Handy–Bessis bounds for the double well 0.25x⁸ − x⁶ + 8x⁴ − 0.5x²

A particle on the whole line has H = ½p² + V, with V = 0.25x⁸ − x⁶ + 8x⁴ − 0.5x² and ħ = m = 1. V has local minima of −0.00784 at x ≈ ±0.177; a local maximum of 0 at x = 0. Bound the lowest level, E₀.

Bounds, including derived ones, are rounded outwards (lower ones down, upper ones up). Widths come from the printed numbers.

The lowest state has no node, so μₜ = ∫xᵗψ dx are the moments of a positive measure. For a test function h, (H − E)h = R with
  R = −0.5h″ + (0.25x⁸ − x⁶ + 8x⁴ − 0.5x² − E)h.
At E = E₀, ∫Rψ dx = 0. Taking h = xᵗ for even t gives
  0.25μₜ₊₈ − μₜ₊₆ + 8μₜ₊₄ − 0.5μₜ₊₂ − Eμₜ − 0.5t(t − 1)μₜ₋₂ = 0
With μ₀ = 1, in terms of E, μ₂, μ₄ and μ₆,
  μ₈ = 4E + 2μ₂ − 32μ₄ + 4μ₆
  μ₁₀ = 4 + 16E + 8μ₂ + 4Eμ₂ − 126μ₄ − 16μ₆
  μ₁₂ = 16 − 64E − 8μ₂ + 16Eμ₂ + 520μ₄ + 4Eμ₄ − 190μ₆
  μ₁₄ = −64 − 760E − 284μ₂ − 64Eμ₂ + 6108μ₄ + 16Eμ₄ − 240μ₆ + 4Eμ₆
  μ₁₆ = −760 − 960E + 16E² − 864μ₂ − 752Eμ₂ + 7540μ₄ − 192Eμ₄ + 5200μ₆ + 32Eμ₆

Their Hankel matrix must be positive. For instance,
  μ₄μ₈ − μ₆² = 4Eμ₄ + 2μ₂μ₄ − 32μ₄² + 4μ₄μ₆ − μ₆² ≥ 0
  μ₆μ₁₀ − μ₈² = −16E² − 16Eμ₂ + 256Eμ₄ + 4μ₆ − 16Eμ₆ − 4μ₂² + 128μ₂μ₄ − 8μ₂μ₆ + 4Eμ₂μ₆ − 1024μ₄² + 130μ₄μ₆ − 32μ₆² ≥ 0
Where that fails, some h has R > 0, which the integral above forbids at E₀. At E = 1,
  h = x⁴ − 3x² + 2.7
  h″ = 12x² − 6
  R = 0.25x¹² − 1.75x¹⁰ + 11.675x⁸ − 27.2x⁶ + 22.1x⁴ − 4.35x² + 0.3
R is positive, with minimum 0.051 at x ≈ ±0.354. As h > 0 too, the local energy E + R/h exceeds E, and E₀ > 1 (Barta).
At E = 1.5,
  h = x⁶ − 6x⁴ + 13x² − 9
  h″ = 30x⁴ − 72x² + 26
  R = 0.25x¹⁴ − 2.5x¹² + 17.25x¹⁰ − 63.75x⁸ + 114.5x⁶ − 84.5x⁴ + 21x² + 0.5
R is positive, with minimum 0.34 at x ≈ ±0.806. Here h changes sign at x ≈ ±1.15. Kept only where h < 0, so that hR < 0, the test function is a trial state of energy below E, so E₀ < 1.5.
The table has the best bounds found as more moments are used, each with an exactly checked h. Diagonalization guides the search for E. The interval's width is relative to the first excitation energy, E₁ − E₀ ≈ 3.25.

moments up to | largest parity block | E₀ | width | seconds
x⁸ | 3 | ≥ −0.1 | — | 0.02
x¹⁰ | 3 | ≥ −0.1 | — | 0.03
x¹² | 4 | ≥ 1.03 | — | 0.03
x¹⁴ | 4 | [1.03, 1.40] | 0.11 | 0.04
x¹⁶ | 5 | [1.05, 1.37] | 0.098 | 0.04
x²⁰ | 6 | [1.186, 1.245] | 0.018 | 0.04
x²⁴ | 7 | [1.2314, 1.2349] | 0.0011 | 0.06
x²⁸ | 8 | [1.23283, 1.2340] | 3.6×10⁻⁴ | 0.06
x³² | 9 | [1.233111, 1.23318] | 2.1×10⁻⁵ | 0.09
x⁴⁰ | 11 | [1.2331177, 1.23311924] | 4.7×10⁻⁷ | 0.1

Any positive factor may multiply both the measure and the test function, which changes the recursion. With moments up to x¹⁴, and factors scaled to the diagonalized state's size:

factor | E₀ | width
exp(−0.7x²) | [1.13, 1.51] | 0.12
exp(−2x²) | [1.17, 1.254] | 0.026
exp(−4x²) | [1.10, 1.48] | 0.12
exp(−0.8x⁴) | ≤ 2.1 | —
exp(−2x⁴) | ≤ 1.53 | —
exp(−5x⁴) | ≤ 1.9 | —

With the factor exp(−2x²),
  R = −0.5h″ + 4xh′ + (0.25x⁸ − x⁶ + 8x⁴ − 8.5x² + 2 − E)h
  0.25μₜ₊₈ − μₜ₊₆ + 8μₜ₊₄ − 8.5μₜ₊₂ + [2(2t + 1) − E]μₜ − 0.5t(t − 1)μₜ₋₂ = 0
At E = 1.15,
  h = x⁶ − 10x⁴ + 30x² + 36
  h′ = 6x⁵ − 40x³ + 60x
  h″ = 30x⁴ − 120x² + 60
  R = 0.25x¹⁴ − 3.5x¹² + 25.5x¹⁰ − 109.5x⁸ + 313.85x⁶ − 150.5x⁴ + 19.5x² + 0.6
R is positive, with minimum 0.52 at x ≈ ±0.528. Also h > 0, so E₀ > 1.15.
At E = 1.3,
  h = x⁴ − 1.5x² − 2
  h′ = 4x³ − 3x
  h″ = 12x² − 3
  R = 0.25x¹² − 1.375x¹⁰ + 9x⁸ − 18.5x⁶ + 13.45x⁴ − 2.05x² + 0.1
R is positive, with minimum 0.011 at x ≈ ±0.305. Here h changes sign at x ≈ ±1.53, so E₀ < 1.3.

moments up to | E₀ with this factor | width | seconds
x⁸ | ≥ −0.5 | — | 0.02
x¹⁰ | [1.06, 2.4] | 0.41 | 0.03
x¹² | [1.06, 1.29] | 0.071 | 0.03
x¹⁴ | [1.17, 1.254] | 0.026 | 0.03
x¹⁶ | [1.2320, 1.254] | 0.0068 | 0.04
x²⁰ | [1.2321, 1.23334] | 3.8×10⁻⁴ | 0.05
x²⁴ | [1.233109, 1.233136] | 8.3×10⁻⁶ | 0.06
x²⁸ | [1.23311876, 1.2331213] | 7.8×10⁻⁷ | 0.07
x³² | [1.23311894, 1.23311902] | 2.5×10⁻⁸ | 0.09

Perturbation theory about the oscillator 8x², whose lowest state is exp(−2x²), multiplies that state by 1 + h₁ + h₂ + …, with
  h₁ = (34917x² − 23076x⁴ + 1600x⁶ − 384x⁸)/49152
  h₂ = (8926196580x² + 26125559145x⁴ − 43970414040x⁶ + 20877969840x⁸ − 2998727424x¹⁰ + 678056960x¹² − 37109760x¹⁴ + 5160960x¹⁶)/169114337280
Its partial sums, of the terms as rounded, compare with the best bounds on E₀ as follows.

order | energy term | sum | (sum − nearer bound)/(E₁ − E₀)
0 and 1 | 21129/16384 ≈ 1.289612 | 1.289612 | 0.017
2 | ≈ −0.052782 | 1.236830 | 0.0011
3 | ≈ −0.002915 | 1.233915 | 2.4×10⁻⁴
4 | ≈ −0.001968 | 1.231947 | −3.6×10⁻⁴
5 | ≈ 0.003723 | 1.235670 | 7.8×10⁻⁴
6 | ≈ −0.010329 | 1.225341 | −0.0024

Let E* be the lowest level for odd states. With test functions x exp(−2x²) h,
  R = −0.5h″ + (4x − x⁻¹)h′ + (0.25x⁸ − x⁶ + 8x⁴ − 8.5x² + 6 − E)h
  0.25μₜ₊₈ − μₜ₊₆ + 8μₜ₊₄ − 8.5μₜ₊₂ + [2(2t + 3) − E]μₜ − 0.5t(t + 1)μₜ₋₂ = 0
  μ₈ = −24 + 4E + 34μ₂ − 32μ₄ + 4μ₆
  μ₁₀ = −84 + 16E + 80μ₂ + 4Eμ₂ − 94μ₄ − 16μ₆
  μ₁₂ = 432 − 64E − 728μ₂ + 16Eμ₂ + 560μ₄ + 4Eμ₄ − 158μ₆
At E = 4.33,
  h = x⁶ − 6x⁴ + 7x² + 13
  h′ = 6x⁵ − 24x³ + 14x
  h″ = 30x⁴ − 72x² + 14
  R = 0.25x¹⁴ − 2.5x¹² + 15.75x¹⁰ − 60.25x⁸ + 119.67x⁶ − 82.52x⁴ + 17.19x² + 0.71
R is positive, with minimum 0.31 at x ≈ ±0.724. Also h > 0, so E* > 4.33.
At E = 4.56,
  h = x⁴ − 1.1x² − 2.2
  h′ = 4x³ − 2.2x
  h″ = 12x² − 2.2
  R = 0.25x¹² − 1.275x¹⁰ + 8.55x⁸ − 15.1x⁶ + 9.19x⁴ − 1.684x² + 0.132
R is positive, with minimum 0.038 at x ≈ ±0.358. Here h changes sign at x ≈ ±1.46, so E* < 4.56.
Moments up to x³² put E* in [4.48088225, 4.48088253], and E* − E₀ in [3.24776323, 3.24776359].